Do 4pσ and 4fφ cross in NH⁷⁺?

An electron in ℝ³ has H = −½Δ − 7/r_A − 1/r_B in atomic units, with A and B fixed R apart. In ξ = (r_A+r_B)/R and η = (r_B−r_A)/R, the level 4pσ has axial angular momentum m = 0, 2 nodes in ξ and one node in η, and 4fφ has m = 3, no node in ξ and no node in η (the names are those of the united atom). Are their energies E(R) ever equal?

Bounds are rounded outwards (lower ones down, upper ones up). The column "apart by at least" and the percentage come from the printed bounds.

4pσ starts from charge 8's 4p as −2 − (14/15)R². 3sσ and 4pσ never cross, so at large R they end at −49/18 (n = 3 on A) and −49/32 (n = 4 on A), 4pσ with parabolic numbers n₁ = 2, n₂ = 1. There it is about −49/32 − 1/R + 6/(7R²).
4fφ starts from charge 8's 4f as −2 + (1/18)R². At large R, 4fφ becomes A's n = 4 parabolic state with n₁ = 0, n₂ = 0, at −49/32. There it is about −49/32 − 1/R.
These series put 4pσ lower at small R and 4fφ lower at large R.

With E = −2p²/R², 2r_Ar_B(H−E) is the sum of X = −∂(ξ²−1)∂ + m²/(ξ²−1) + p²(ξ²−1) − 8Rξ on ξ > 1 and Y = −∂(1−η²)∂ + m²/(1−η²) + p²(1−η²) − 6Rη on |η| < 1. 4pσ pairs X's third eigenvalue α with Y's second β, and 4fφ the lowest with the lowest. As α + β grows with p and vanishes at the level, a level is above a trial energy exactly when its α + β > 0 there. On Laguerre and Legendre series, X and Y are diagonal plus a sum of squares. Dropping the squares beyond a cut gives exact floors under α and β, and zeroing the coefficients beyond it gives ceilings.
At R = 0.8 and p = 0.795, 4pσ has α ≤ −3.11 and β ≤ 3.06, so α + β ≤ −0.05; 4fφ has α ≥ −12.19 and β ≥ 12.23, so α + β ≥ 0.04. So 4pσ < −2(0.795/0.8)² < 4fφ.
At R = 1.2 and p = 1.18, 4pσ has α ≥ −3.3 and β ≥ 3.4, so α + β ≥ 0.1; 4fφ has α ≤ −12.53 and β ≤ 12.51, so α + β ≤ −0.02. So 4fφ < −2(1.18/1.2)² < 4pσ.
Hence they cross between 0.8 and 1.2. At 1.2, cuts at N Laguerre and L Legendre terms give:
N | L | 4fφ | 4pσ | apart by at least | time
4 | 3 | [−1.96, −1.93] | [−2.15, −1.82] | overlap | 10 ms
4 | 5 | [−1.939, −1.938] | [−1.928, −1.916] | 0.01 | 9 ms
4 | 7 | [−1.9381, −1.9380] | [−1.9179, −1.9177] | 0.0201 | 10 ms

Bisecting [0.8, 1.2], with cuts that enclose each level to 1/30 of their difference before rounding:
R | 4pσ | 4fφ | lower | N, L (each the larger of the two levels')
1 | [−1.9493, −1.9491] | [−1.9541, −1.9540] | 4fφ | 4, 7
0.9 | [−1.9671, −1.9669] | [−1.9617, −1.9615] | 4pσ | 5, 6
0.95 | [−1.957930, −1.957927] | [−1.957840, −1.957838] | 4pσ | 6, 7
0.98 | [−1.9527, −1.9526] | [−1.9556, −1.9555] | 4fφ | 4, 7
0.96 | [−1.95617, −1.95616] | [−1.95709, −1.95708] | 4fφ | 5, 7
0.955 | [−1.95705, −1.95704] | [−1.95747, −1.95745] | 4fφ | 5, 7
0.952 | [−1.95758, −1.95757] | [−1.95769, −1.95768] | 4fφ | 6, 7
A crossing lies in [0.95, 0.952], a range of 0.21%. The product RE falls as R grows, by the virial theorem, so the energy there is between 0.952×(−1.9576)/0.95 ≥ −1.9618 and 0.95×(−1.9579)/0.952 ≤ −1.9537, using long cuts for 4pσ's floor at 0.952 and its ceiling at 0.95.

There, uncertified, 4pσ has kinetic energy 1.790, ⟨ξ⟩ = 2.85 and ⟨η⟩ = 0.05 in its eigenfunctions of X and Y, and 4fφ has 1.886, 4.08 and 0.16, so the slopes differ by 0.096/0.950 ≈ 0.10.

Since RE falls, on a stretch [x, y] the difference 4pσ − 4fφ is at least (y × 4pσ's floor at y − x × 4fφ's ceiling at x)/y:
on [2.451, 2.5], (2.451×1.838 − 2.5×1.795)/2.5 ≥ 0.00697;
on [2.403, 2.451], (2.403×1.841 − 2.451×1.798)/2.451 ≥ 0.00694;
on [2.356, 2.403], (2.356×1.845 − 2.403×1.801)/2.403 ≥ 0.00791;
on [2.31, 2.356], (2.31×1.848 − 2.356×1.804)/2.356 ≥ 0.00791;
on [2.265, 2.31], (2.265×1.851 − 2.31×1.808)/2.31 ≥ 0.00694;
on [2.221, 2.265], (2.221×1.855 − 2.265×1.811)/2.265 ≥ 0.00796;
on [2.177, 2.221], (2.177×1.858 − 2.221×1.814)/2.221 ≥ 0.00719;
on [1.2, 1.207], (1.2×1.938 − 1.207×1.917)/1.207 ≥ 0.00976.
With 39 more such stretches, not shown, that excludes a crossing from 1.2 to 2.5.